Magnetization curves of an Ising model on the triangular lattice, with J₁, J₃, J₄ and J₅

The infinite triangular lattice consists of the integer points (x, y), with metric R² = x² + xy + y². Each site has a spin σ = ±1, and H = Σ J σᵢσⱼ, counting each pair once, with couplings labelled by symmetry class.

class | R² | example | pairs per site
1 | 1 | (0,0) to (1,0) | 3
3 | 4 | (0,0) to (2,0) | 3
4 | 7 | (0,0) to (2,1) | 6
5 | 9 | (0,0) to (3,0) | 3

Bound the least energy per site E₀ at each magnetization M from 0 to 1, for (J₁, J₃, J₄, J₅) = (3, −1, 3, −3), (12, −2, 3, 2), (20, 9, 1, 4), (3, 2, 2, 2) and (20, 6, 1, 2).

With spatial averages M = ⟨σ⟩ and C = ⟨σᵢσⱼ⟩, the energy per site is E = 3J₁C₁ + 3J₃C₃ + 6J₄C₄ + 3J₅C₅. An inequality that holds in every state of a small cluster can be averaged over all the cluster's symmetry images. That makes it a linear constraint on these moments in any configuration, periodic or not. Below, a, b, c, … are the values on a cluster's sites, in order, and brackets give the classes of their pairs. Coexisting domains of two structures attain the chord between their points (M, E). Kanamori's method proves a chord to be E₀ by writing E minus the chord as a sum of nonnegative terms.

For (3, −1, 3, −3), E = 9C₁ − 3C₃ + 18C₄ − 9C₅. A search of periodic cells suggests these structures, with moments (M, C₁, C₃, C₄, C₅):
I: σ = +1 only where x − y ≡ 0 mod 3 (3-site √3×√3 cell); (−1/3, −1/3, −1/3, −1/3, 1); E = −17
II: σ = −1 only where x − y ≡ 0 mod 3 (3-site √3×√3 cell); (1/3, −1/3, −1/3, −1/3, 1); E = −17
III: σ = +1 everywhere; (1, 1, 1, 1, 1); E = 15

On the equilateral triangle a (3,0), b (0,1), c (1,3) [all pairs in class 4], ⟨(a+b+c)²⟩ = 3 + 6C₄ ≥ 1, as the sum is odd, so L₁ = 1 + 3C₄ ≥ 0.
On the equilateral triangle a (0,0), b (2,0), c (0,2) [all pairs in class 3], (a+b+c)² ≥ 1 gives L₂ = 1 + 3C₃ ≥ 0.
On (0,0), (1,0), (3,0) [ab in class 1; bc in 3; ac in 5], (a+b−c)² ≥ 1 gives L₃ = 1 + C₁ − C₃ − C₅ ≥ 0.
Chord I–II is exact, as E + 17 = 6L₁ + 2L₂ + 9L₃ ≥ 0.
On (0,0), (2,1) [in class 4], L₄ = ⟨(1−a)(1−b)⟩ = 1 − 2M + C₄ ≥ 0.
On (0,0), (2,0) [in class 3], L₅ = ⟨(1−a)(1−b)⟩ = 1 − 2M + C₃ ≥ 0.
Chord II–III is exact, as E − (48M − 33) = 9L₃ + 18L₄ + 6L₅ ≥ 0.

So in a field, with energy E − hM, M = 1/3 for 0 < h < 48 and M = 1 for h > 48. A linear program at fixed M also bounds E₀, starting from the range that the one-site moment leaves each term alone (Fréchet's inequalities). The table gives its bound at the M of II as larger clusters are admitted, and the gap there, relative to the 56/3 by which II beats a random arrangement with the same M, which has E = 5/3.

M | 1/3 | gap
each term alone (Fréchet) | −21 | 21%
plus L on ≤ 3 sites | −17 | 0

For (12, −2, 3, 2), E = 36C₁ − 6C₃ + 18C₄ + 6C₅. The candidates are:
IV: σ = −1 only where y ≡ 0 mod 2 (2-site cell); (0, −1/3, 1, −1/3, −1/3); E = −26
V: σ = −1 only at (0,0), with periods (2,0), (0,2) (4-site 2×2 cell); (1/2, 0, 1, 0, 0); E = −6
III: M = 1, E = 54

On the parallelogram a (0,−1), b (−1,0), c (2,0), d (1,1) [ab, cd in 1; ac, ad, bd in 4; bc in 5], ⟨(a+b+c+d−1)²⟩ = 5 − 8M + 4C₁ + 6C₄ + 2C₅ ≥ 1, so L₆ = 2 − 4M + 2C₁ + 3C₄ + C₅ ≥ 0.
On a (−1,0), b (0,0), c (1,0), d (0,1), e (1,1) [ab, bc, bd, cd, ce, de in 1; ad, be in a further class 2, with R² = 3; ac in 3; ae in 4], ⟨(b+2c+d+e−a−1)²⟩ = 9 − 8M + 14C₁ − 4C₃ − 2C₄ ≥ 1, so L₇ = 4 − 4M + 7C₁ − 2C₃ − C₄ ≥ 0.
On a (0,0), b (1,0), c (3,0), d (0,1), e (1,1) [ab, ad, bd, be, de in 1; ae, ce in 2; bc in 3; cd in 4; ac in 5], ⟨(a+2b−c+d+e−1)²⟩ = 9 − 8M + 16C₁ − 4C₃ − 2C₄ − 2C₅ ≥ 1, so L₈ = 4 − 4M + 8C₁ − 2C₃ − C₄ − C₅ ≥ 0.
Chord IV–V is exact, as E − (40M − 26) = 7L₆ + 2L₇ + L₈ ≥ 0.
On (0,0), (3,0) [in class 5], L₉ = ⟨(1−a)(1−b)⟩ = 1 − 2M + C₅ ≥ 0.
On (0,0), (1,0) [in class 1], L₁₀ = ⟨(1−a)(1−b)⟩ = 1 − 2M + C₁ ≥ 0.
Chord V–III is exact, as E − (120M − 66) = 6L₃ + 18L₄ + 12L₉ + 30L₁₀ ≥ 0.
So M = 0 for 0 < h < 40, M = 1/2 for 40 < h < 120 and M = 1 for h > 120. At M = 0 the linear program's bound, with Fréchet's inequalities always kept, drops from −26 to −250/7 without L₆, −354/13 without L₇ and −190/7 without L₈. No other single L matters there.

For (20, 9, 1, 4), E = 60C₁ + 27C₃ + 6C₄ + 12C₅. The candidates are:
VI: σ = −1 only where x − y ≡ 0, 1 mod 4 (4-site cell); (0, −1/3, −1/3, 1/3, −1/3); E = −31
VII: σ = −1 only where x − y ≡ 0, 1, 4 mod 7 (7-site cell); (1/7, −1/3, −1/3, −1/7, 5/21); E = −27
II: M = 1/3, E = −19
VIII: σ = −1 only where x − y ≡ 0, 3 mod 8 (8-site cell); (1/2, 0, 0, 1/6, 1/3); E = 5
IX: σ = −1 only where x − y ≡ 0 mod 5 (5-site cell); (3/5, 1/5, 1/5, 7/15, 1/5); E = 113/5
X: σ = −1 only where x − y ≡ 0 mod 7 (7-site cell); (5/7, 3/7, 3/7, 3/7, 3/7); E = 45
III: M = 1, E = 105

On (0,0), (1,0), (0,1) [all pairs in class 1], (a+b+c)² ≥ 1 gives L₁₁ = 1 + 3C₁ ≥ 0.
On the straight row a (−1,0), b (0,0), c (1,0), d (2,0) [ab, bc, cd in 1; ac, bd in 3; ad in 5], ⟨(a+b+c+d−1)²⟩ = 5 − 8M + 6C₁ + 4C₃ + 2C₅ ≥ 1, so L₁₂ = 2 − 4M + 3C₁ + 2C₃ + C₅ ≥ 0.
On a (2,−1), b (0,0), c (1,0), d (2,0), e (3,0), f (0,1), g (1,1), k (2,1), l (−1,2), m (0,2), o (1,2), p (2,2), r (0,3), add these lines, whose means follow the arrows:
  −2(a + b + e + l + p + r) − 4(c + d + f + g + k + m + o) → −40M
  4(cd + cf + cg + dg + dk + fg + fm + gk + gm + go + ko + mo) + 2(ac + ad + bc + bf + de + ek + fl + kp + lm + mr + op + or) → 72C₁
  4(co + dm + fk) + 2(af + ak + bd + bm + ce + cl + dp + eo + fr + kr + lo + mp) → 36C₃
  2(am + ao + bk + bo + cp + cr + dl + dr + ef + em + fp + kl) → 24C₄
  5(al + ap + be + br + er + lp) → 30C₅
  4(ck + cm + df + do + fo + km) − 4(ag + bg + eg + gl + gp + gr) → 0, in class 2
Over 2¹³ states the least sum is −38, so L₁₃ = 19 − 20M + 36C₁ + 18C₃ + 12C₄ + 15C₅ ≥ 0.
Chord VI–VII is exact, as E − (28M − 31) = 3L₂ + (19/2)L₁₁ + (9/2)L₁₂ + (1/2)L₁₃ ≥ 0.
On a (0,−2), b (−2,0), c (0,0), d (1,0), e (0,1) [cd, ce, de in 1; ab, ac, bc in 3; ad, be in 4; ae, bd in 5], ⟨(a+b+2c+d+e−1)²⟩ = 9 − 12M + 10C₁ + 10C₃ + 4C₄ + 4C₅ ≥ 1, so L₁₄ = 4 − 6M + 5C₁ + 5C₃ + 2C₄ + 2C₅ ≥ 0.
Chord VII–II is exact, as E − (42M − 33) = 9L₁₁ + 6L₁₂ + 3L₁₄ ≥ 0.
On the sites of L₁₄, ⟨(a+b+c+d+e−2)²⟩ = 9 − 20M + 6C₁ + 6C₃ + 4C₄ + 4C₅ ≥ 1, so L₁₅ = 4 − 10M + 3C₁ + 3C₃ + 2C₄ + 2C₅ ≥ 0.
On a (0,0), b (1,0), c (2,0), d (0,1), e (1,1), f (2,1), g (0,2), k (1,2), l (2,2), add:
  −6(b + c + d + f + g + k) − 12e → −48M
  4(bd + be + de + ef + ek + fk) + 2(ce + eg) + ab + ad + bc + cf + dg + fl + gk + kl → 36C₁
  2cg + ac + ag + cl + gl → 6C₃
  −3(af + ak + bl + dl) → −12C₄
  bg + cd + ck + fg − 2(ae + el) → 0, in class 2
Over 2⁹ states the least sum is −26, so L₁₆ = 13 − 24M + 18C₁ + 3C₃ − 6C₄ ≥ 0.
Chord II–VIII is exact, as E − (144M − 67) = 6L₅ + 24L₁₀ + 6L₁₅ + L₁₆ ≥ 0.
On the sites of L₁₃, add:
  −4g − 8(a + b + e + l + p + r) − 10(c + d + f + k + m + o) → −112M
  2(cd + cf + cg + dg + dk + fg + fm + gk + gm + go + ko + mo) + ac + ad + bc + bf + de + ek + fl + kp + lm + mr + op + or → 36C₁
  2(co + dm + fk) + af + ak + bd + bm + ce + cl + dp + eo + fr + kr + lo + mp → 18C₃
  am + ao + bk + bo + cp + cr + dl + dr + ef + em + fp + kl → 12C₄
  4(al + ap + be + br + er + lp) → 24C₅
  2(ck + cm + df + do + fo + km) − 2(ag + bg + eg + gl + gp + gr) → 0, in class 2
Over 2¹³ states the least sum is −46, so L₁₇ = 23 − 56M + 18C₁ + 9C₃ + 6C₄ + 12C₅ ≥ 0.
Chord VIII–IX is exact, as E − (176M − 83) = 18L₅ + 42L₁₀ + L₁₇ ≥ 0.
On a (0,0), b (1,0), c (3,0), d (4,0), e (0,1), f (1,1), g (2,1), k (3,1), l (1,2), m (0,3), o (1,3), p (0,4), add:
  −2(a + d + p) − 16(f + g + l) − 18(b + c + e + k + m + o) → −162M
  3(be + bf + cg + ck + ef + fg + fl + gk + gl + lm + lo + mo) → 36C₁
  3(bc + bl + cl + eg + em + fk + fo + gm + ko) → 27C₃
  3(bk + bm + ce + co + eo + km) → 18C₄
  3(bo + cm + ek) + 2(ac + am + bd + do + ep + kp) → 21C₅
  bg + cf + el + fm + go + kl − 2(af + dg + lp) → 0, in class 2
Over 2¹² states the least sum is −72, so L₁₈ = 24 − 54M + 12C₁ + 9C₃ + 6C₄ + 7C₅ ≥ 0.
Chord IX–X is exact, as E − (196M − 95) = 18L₅ + 5L₉ + 48L₁₀ + L₁₈ ≥ 0.
Chord X–III is exact, as E − (210M − 105) = 6L₄ + 27L₅ + 12L₉ + 60L₁₀ ≥ 0.
So M = 0 for 0 < h < 28, M = 1/7 for 28 < h < 42, M = 1/3 for 42 < h < 144, M = 1/2 for 144 < h < 176, M = 3/5 for 176 < h < 196, M = 5/7 for 196 < h < 210 and M = 1 for h > 210. At M = 0 the linear program's bound drops from −31 to −33 without L₂, −1499/41 without L₁₁, −167/5 without L₁₂ and −33 without L₁₃. No other single L matters there.

For (3, 2, 2, 2), E = 9C₁ + 6C₃ + 12C₄ + 6C₅. The candidates are:
XI: σ = −1 only where x − y ≡ 0, 1, 3, 6 mod 8 (8-site cell); (0, −1/3, −1/3, −1/3, 1/3); E = −7
II: M = 1/3, E = −3
XII: σ = −1 only where x − y ≡ 0, 3 mod 10 (10-site cell); (3/5, 1/5, 1/5, 1/5, 7/15); E = 41/5
X: M = 5/7, E = 99/7
III: M = 1, E = 33

On a (1,0), b (3,0), c (0,1), d (3,1), e (0,3), f (1,3) [ac, bd, ef in 1; ab, ce, df in 3; ad, ae, bc, bf, cf, de in 4; af, be, cd in 5], ⟨(a+b+c+d+e+f−1)²⟩ = 7 − 12M + 6C₁ + 6C₃ + 12C₄ + 6C₅ ≥ 1, so L₁₉ = 1 − 2M + C₁ + C₃ + 2C₄ + C₅ ≥ 0.
Chord XI–II is exact, as E − (12M − 7) = L₁₁ + 6L₁₉ ≥ 0.
On the sites of L₁₉, ⟨(a+b+c+d+e+f−3)²⟩ = 15 − 36M + 6C₁ + 6C₃ + 12C₄ + 6C₅ ≥ 1, so L₂₀ = 7 − 18M + 3C₁ + 3C₃ + 6C₄ + 3C₅ ≥ 0.
Chord II–XII is exact, as E − (42M − 17) = 3L₁₀ + 2L₂₀ ≥ 0.
On a (3,−2), b (0,0), c (1,0), d (3,0), e (4,0), f (0,1), g (1,1), k (2,1), l (3,1), m (1,2), o (−2,3), p (0,3), r (1,3), s (3,3), t (0,4), add:
  −6(a + b + e + g + k + m + o + s + t) − 10(c + d + f + l + p + r) → −114M
  2(cf + dl + pr) + bc + bf + cg + de + dk + el + fg + kl + mp + mr + pt + rt → 18C₁
  2(cd + fp + lr) + ac + ad + cm + dm + fk + fo + gl + gr + kp + ls + op + rs → 18C₃
  ab + ae + ag + ak + bk + bm + bo + cl + cp + df + dr + eg + em + es + fr + go + gt + ks + kt + lp + mo + ms + ot + st → 24C₄
  2(cr + dp + fl) + af + al + bd + bp + ce + co + ds + er + ft + lt + or + ps → 18C₅
Over 2¹⁵ states the least sum is −48, so L₂₁ = 8 − 19M + 3C₁ + 3C₃ + 4C₄ + 3C₅ ≥ 0.
Chord XII–X is exact, as E − (52M − 23) = 4L₄ + 3L₁₀ + 2L₂₁ ≥ 0.
Chord X–III is exact, as E − (66M − 33) = 12L₄ + 6L₅ + 6L₉ + 9L₁₀ ≥ 0.
So M = 0 for 0 < h < 12, M = 1/3 for 12 < h < 42, M = 3/5 for 42 < h < 52, M = 5/7 for 52 < h < 66 and M = 1 for h > 66. At M = 0 the linear program's bound drops from −7 to −15/2 without L₁₁ and −21/2 without L₁₉. No other single L matters there.

For (20, 6, 1, 2), E = 60C₁ + 18C₃ + 6C₄ + 6C₅. The candidates are:
VI: M = 0, E = −26
VII: M = 1/7, E = −178/7
II: M = 1/3, E = −22
VIII: M = 1/2, E = 3
X: M = 5/7, E = 270/7
III: M = 1, E = 90

On a cluster of 15 sites, optimized weights (not listed), checked on all 2¹⁵ states, give L₂₂ = 65 − 48M + 93C₁ + 102C₃ + 72C₄ + 72C₅ ≥ 0.
Chord VI–VII is exact, as E − (4M − 26) = (19/6)L₂ + (209/12)L₁₁ + (1/12)L₂₂ ≥ 0.
Chord VII–II is exact, as E − (18M − 28) = 3L₂ + 16L₁₁ + 3L₁₂ + 3L₁₉ ≥ 0.
Chord II–VIII is exact, as E − (150M − 72) = 9L₅ + 36L₁₀ + L₁₆ + 2L₂₀ ≥ 0.
On a (0,0), b (1,0), c (2,0), d (3,0), e (4,0), f (0,1), g (1,1), k (2,1), l (3,1), m (0,2), o (1,2), p (2,2), r (0,3), s (1,3), t (0,4), add:
  −5(c + m + p) − 7(a + e + t) − 8(g + k + o) − 11(b + d + f + l + r + s) → −126M
  ab + af + bc + bf + bg + cd + de + dk + dl + el + fg + fm + gk + go + kl + ko + lp + mr + or + os + ps + rs + rt + st → 24C₁
  2(bd + bo + do + fk + fr + gl + gs + kr + ls) + ac + am + ce + ep + mt + pt → 24C₃
  ak + ao + bl + bp + br + cr + cs + df + dm + ds + eg + eo + fp + fs + gt + kt + lm + lr → 18C₄
  2(ad + ar + be + bs + dr + es + fl + ft + lt) → 18C₅
  co + gp + km − (ag + ek + ot) → 0, in class 2
Over 2¹⁵ states the least sum is −54, so L₂₃ = 9 − 21M + 4C₁ + 4C₃ + 3C₄ + 3C₅ ≥ 0.
Chord VIII–X is exact, as E − (166M − 80) = 10L₅ + 52L₁₀ + 2L₂₃ ≥ 0.
Chord X–III is exact, as E − (180M − 90) = 6L₄ + 18L₅ + 6L₉ + 60L₁₀ ≥ 0.
So M = 0 for 0 < h < 4, M = 1/7 for 4 < h < 18, M = 1/3 for 18 < h < 150, M = 1/2 for 150 < h < 166, M = 5/7 for 166 < h < 180 and M = 1 for h > 180.

The searches whose results were kept took 3 s.